Cutting a benzenoid C₃₀H₁₈ cation of seven rings into fragments: lower bounds in the Hubbard model

The neutral parent is C₃₀H₁₈, with the SMILES c1ccc2cc3c(ccc4c3ccc3c5cc6ccccc6cc5ccc34)cc2c1. Its 30 carbons, numbered in that order, have one π orbital each, and the 36 bonds are 1–2–…–27, 28–29–30, 1–30, 4–29, 6–11, 7–28, 10–27, 14–27, 15–24 and 17–22. The Hamiltonian is H = −t Σ hᵢⱼ + U Σ nᵢ↑nᵢ↓, where hᵢⱼ = Σσ (c†ᵢσ cⱼσ + h.c.) hops along a bond. Here t = 1 and U = 4, so energies are in units of t.

We bound E₀, the lowest energy of this finite lattice model with 29 π electrons, using interacting pieces of at most six atoms.

Bounds are rounded outwards (lower ones down, upper ones up), unless marked “about”. Gaps and percentages come from the printed numbers.

From above, the best determinant found gives −17.281 and a matrix-product state of bond dimension 300 gives E₀ ≤ −21.287, with a hopping energy of −34.5. For a lower bound, put xᵢ = nᵢ − 1 and qᵢ = xᵢ²/2. Since Σxᵢ = −1, the on-site terms equal 4Σqᵢ − 2, and any multiple μ(Σxᵢ + 1) can be subtracted. If H is cut into pieces, E₀ is at least the sum of their lowest eigenvalues, each taken over all electron numbers N and spins S (Anderson's bound).

Start with the hexagons. Each term is shared equally among those of the seven pieces that contain it. Here μ = −1.2, which leaves a constant of −0.8. Like pieces share a row.

piece | how many | N, S | energy ≥
−(h₁₂ + h₁,₃₀ + h₂₃ + h₃₄ + h₂₉,₃₀) − 0.5h₄,₂₉ + 4(q₁ + q₂ + q₃ + q₃₀) + 2(q₄ + q₂₉) + 1.2(x₁ + x₂ + x₃ + x₃₀) + 0.6(x₄ + x₂₉) | 2 | 6, 0 | −3.733
−(h₄₅ + h₅₆ + h₇,₂₈ + h₂₈,₂₉) − 0.5(h₄,₂₉ + h₆₇) + 2(q₄ + q₆ + q₇ + q₂₉) + 4(q₅ + q₂₈) + 0.6(x₄ + x₆ + x₇ + x₂₉) + 1.2(x₅ + x₂₈) | 2 | 5, 1/2 | −3.687
−0.5(h₆₇ + h₁₀,₁₁) − (h₆,₁₁ + h₇₈ + h₈₉ + h₉,₁₀) + 2(q₆ + q₇ + q₁₀ + q₁₁) + 4(q₈ + q₉) + 0.6(x₆ + x₇ + x₁₀ + x₁₁) + 1.2(x₈ + x₉) | 3 | 6, 0 | −3.873

So E₀ ≥ −0.8 − 2×3.733 − 2×3.687 − 3×3.873 = −27.259. The pieces' ground states disagree: ⟨h₄,₂₉⟩ is 0.63 in {4, 5, 6, 7, 28, 29} but 0.76 in {1, 2, 3, 4, 29, 30} (the symmetry-averaged trial state has 0.89), and ⟨q₇⟩ is 0.133 in {6, 7, 8, 9, 10, 11} but 0.170 in {4, 5, 6, 7, 28, 29} (the trial state has 0.142). Moving a little of a term to the piece where it contributes the higher energy raises the sum.

The next table tunes the shares, then adds a free-electron piece that spans the whole graph (its minimum is −Σ|one-electron levels|), and then lets overlapping pieces trade terms Sᵢ·Sⱼ, xᵢxⱼ and longer hops that cancel in the sum. Each entry has its own tuned μ.

pieces | how many | atoms in each | equal | tuned | free piece | trades | gap/hopping energy | seconds
bonds | 36 | 2 | −47.95 | −47.65 | −35.97 | −35.97 | 43% | 4.6
stars (an atom and its neighbours) | 30 | 3–4 | −29.34 | −26.40 | −26.40 | −26.28 | 14% | 8.0
connected triples | 54 | 3 | −32.77 | −30.64 | −29.68 | −29.35 | 23% | 15
hexagons | 7 | 6 | −27.25 | −27.07 | −26.64 | −26.39 | 15% | 19
connected sets of four | 93 | 4 | −32.31 | −25.87 | −25.87 | −25.12 | 11% | 120
bonds with all their neighbours | 36 | 4–6 | −28.73 | −25.10 | −25.10 | −24.18 | 8.4% | 94

For the bonds with all their neighbours, the three steps remove 49%, 0% and 12% of the equal shares' gap. The stars end above the hexagons, although the latter have up to six atoms. Without the free piece, the tuned bonds do worse than simply dropping U, which gives about −41.85.

Here is a whole certificate on the hexagons, with the shares from the column “free piece” rounded. Here μ = −1.2, which leaves a constant of −0.8. Copies are images under the twofold symmetry of H. A piece's slack is its mean in the symmetry-averaged trial state less its bound.

piece | copies | N, S | energy ≥ | slack
−(h₁₂ + h₁,₃₀ + h₂₃) − 0.9(h₃₄ + h₂₉,₃₀) − 0.5h₄,₂₉ + 4(q₁ + q₂ + q₃ + q₃₀) + 2.2(q₄ + q₂₉) + 1.2(x₁ + x₂ + x₃ + x₃₀) + 0.7(x₄ + x₂₉) | 2 | 6, 0 | −3.400 | 0.434
−0.8(h₄₅ + h₅₆) − 0.4h₄,₂₉ − 0.3h₆₇ − 0.9(h₇,₂₈ + h₂₈,₂₉) + 1.8(q₄ + q₂₉) + 4(q₅ + q₂₈) + 2q₆ + 1.9q₇ + 0.5(x₄ + x₆ + x₇ + x₂₉) + 1.2(x₅ + x₂₈) | 2 | 5, 1/2 | −2.794 | 0.700
−0.5(h₆₇ + h₆,₁₁) − 0.9h₇₈ − h₈₉ − 0.8h₉,₁₀ − 0.3h₁₀,₁₁ + 2(q₆ + q₁₁) + 2.1q₇ + 4(q₈ + q₉) + 2.2q₁₀ + 0.7(x₆ + x₇ + x₁₀) + 1.2(x₈ + x₉) + 0.6x₁₁ | 2 | 5, 1/2 | −2.536 | 0.676
−0.4(h₁₀,₁₁ + h₁₄,₂₇) − 0.5h₁₀,₂₇ − 0.7(h₁₁,₁₂ + h₁₃,₁₄) − 0.9h₁₂,₁₃ + 1.8(q₁₀ + q₂₇) + 2(q₁₁ + q₁₄) + 4(q₁₂ + q₁₃) + 0.5(x₁₀ + x₂₇) + 0.6(x₁₁ + x₁₄) + 1.2(x₁₂ + x₁₃) | 1 | 6, 0 | −2.141 | 0.515
−0.1(h₃₄ + h₄,₂₉ + h₇₈ + h₇,₂₈ + h₁₂,₁₃ + h₁₇,₁₈ + h₁₇,₂₂ + h₂₁,₂₂ + h₂₂,₂₃ + h₂₃,₂₄ + h₂₄,₂₅ + h₂₈,₂₉ + h₂₉,₃₀) − 0.2(h₄₅ + h₅₆ + h₆₇ + h₉,₁₀ + h₁₅,₁₆ + h₁₅,₂₄ + h₁₆,₁₇ + h₂₆,₂₇) − 0.5(h₆,₁₁ + h₁₀,₂₇ + h₁₄,₁₅) − 0.3(h₁₀,₁₁ + h₁₁,₁₂ + h₁₃,₁₄ + h₁₄,₂₇) | 1 | free | −6.401 | 1.380

So E₀ ≥ −0.8 − 2×3.400 − 2×2.794 − 2×2.536 − 2.141 − 6.401 = −26.802. The slacks of all copies add up to 5.515, which is this certificate's gap, and 25% of that lies in the piece on {4, 5, 6, 7, 28, 29} and its image. The best entry in the table of all the cuts gives −24.18 ≤ E₀ ≤ −21.287.